Rabi model: third level of a sector

A doublet (σz = ±1, σ₊ = σ₋† = |↑⟩⟨↓|) couples to an untruncated oscillator a. In units of a's quantum,
H = a†a + 2.5σz + 0.8(a + a†)(σ₊ + σ₋).
Enclose the third-lowest eigenvalue E among the states that H connects to |0,↓⟩ (no quanta).

Bounds are rounded outwards (lower ones down, upper ones up). Gaps and percentage errors come from the printed numbers.

aσ₊ annihilates |0,↓⟩, and a†σ₊ and a†σ₋ alternately generate |0,↓⟩, |1,↑⟩, |2,↓⟩, |3,↑⟩, |4,↓⟩, …. In this chain d(n) = ⟨n|H|n⟩ and β(n) = ⟨n−1|H|n⟩², counting sites from 0.
|2j,↓⟩: d(2j) = 2j − 2.5, β(2j) = 0.64(2j).
|2j+1,↑⟩: d(2j+1) = (2j+1) + 2.5 = 2j + 3.5, β(2j+1) = 0.64(2j+1).
Thus d = −2.5, 3.5, −0.5, 5.5, 1.5, 7.5, 3.5, 9.5, … and β = 0, 0.64, 1.28, 1.92, 2.56, 3.2, 3.84, 4.48, ….

For any weight q > 0, a link can lower the energy by at most qψ(n)² + (β/q)ψ(n−1)², by a completed square. So H ≥ diag R, with R(n) = d(n) − q(n) − β(n+1)/q(n+1) and q(0) = 0. For the tail, q(2j) = 0.32(2j) and q(2j+1) = 0.8(2j+1) give
R(2j) = 2j − 2.5 − 0.32(2j) − 0.8 = 1.36j − 3.3,
R(2j+1) = 2j + 3.5 − 0.8(2j+1) − 2 = 0.4j + 0.7.
Beyond site 9, R(n) ≥ R(11) = 2.7 ≥ x = 0.505, so there the pivots of H − x, eliminated inwards by p(n) = d(n) − x − β(n+1)/p(n+1), are at least q(n). From q(10) = 3.2, rounding down:
p(9): 10.995 − 6.4/3.2 → 8.995
p(8): 4.995 − 5.76/8.995 → 4.354
p(7): 8.995 − 5.12/4.354 → 7.819
p(6): 2.995 − 4.48/7.819 → 2.422
p(5): 6.995 − 3.84/2.422 → 5.409
p(4): 0.995 − 3.2/5.409 → 0.403
p(3): 4.995 − 2.56/0.403 → −1.358
p(2): −1.005 + 1.92/1.358 → 0.408
p(1): 2.995 − 1.28/0.408 → −0.143
p(0): −3.005 + 0.64/0.143 → 1.47
With two negative pivots, Sylvester's law of inertia allows at most two levels below x, so E ≥ 0.505.

Cutting the chain after site 9 can only raise each level (Ritz). At x = 0.507, rounding up:
p(9): 10.993 → 10.993
p(8): 4.993 − 5.76/10.993 → 4.47
p(7): 8.993 − 5.12/4.47 → 7.848
p(6): 2.993 − 4.48/7.848 → 2.423
p(5): 6.993 − 3.84/2.423 → 5.409
p(4): 0.993 − 3.2/5.409 → 0.402
p(3): 4.993 − 2.56/0.402 → −1.375
p(2): −1.007 + 1.92/1.375 → 0.39
p(1): 2.993 − 1.28/0.39 → −0.289
p(0): −3.007 + 0.64/0.289 → −0.792
Three are negative, so E < 0.507.

Likewise, with more digits and enough sites to converge, for levels 1 to 4:
level | uncoupled | lower | upper
1 | −2.5 | −2.6179 | −2.6178
2 | −0.5 | −1.1059 | −1.1058
3 | 1.5 | 0.5058 | 0.5059
4 | 3.5 | 2.1689 | 2.1690
Levels 1 and 2 stay at least 1.51 apart.

Levels 2 to 4 have the mean spacing D ≈ 1.64. Each row is a separate certificate, whose pivots keep more digits than the worked ones.
last site kept | lower (pivots) | upper (chain cut there) | gap/D | time
2 | −0.58 (tail) | 3.90 | 2.7 | 5 ms
3 | −0.58 (tail) | 3.84 | 2.7 | 3 ms
5 | 0.46 | 0.62 | 0.098 | 3 ms
7 | 0.5020 | 0.5098 | 0.0048 | 3 ms
10 | 0.5058978 | 0.5059049 | 4.3e-6 | 5 ms
12 | 0.505899919 | 0.505899958 | 2.4e-8 | 4 ms
(tail): set by the least R further out.

The uncertified eigenvector's largest weights are 75.7% on |4,↓⟩, 8.3% on |5,↑⟩ and 5.4% on |6,↓⟩, with ⟨a†a⟩ ≈ 4.05 and ⟨σz⟩ ≈ −0.719. Second-order perturbation theory about site 4 gives 1.5 − 2.56/4 − 3.2/6 ≈ 0.327, which is too low by 11% of D.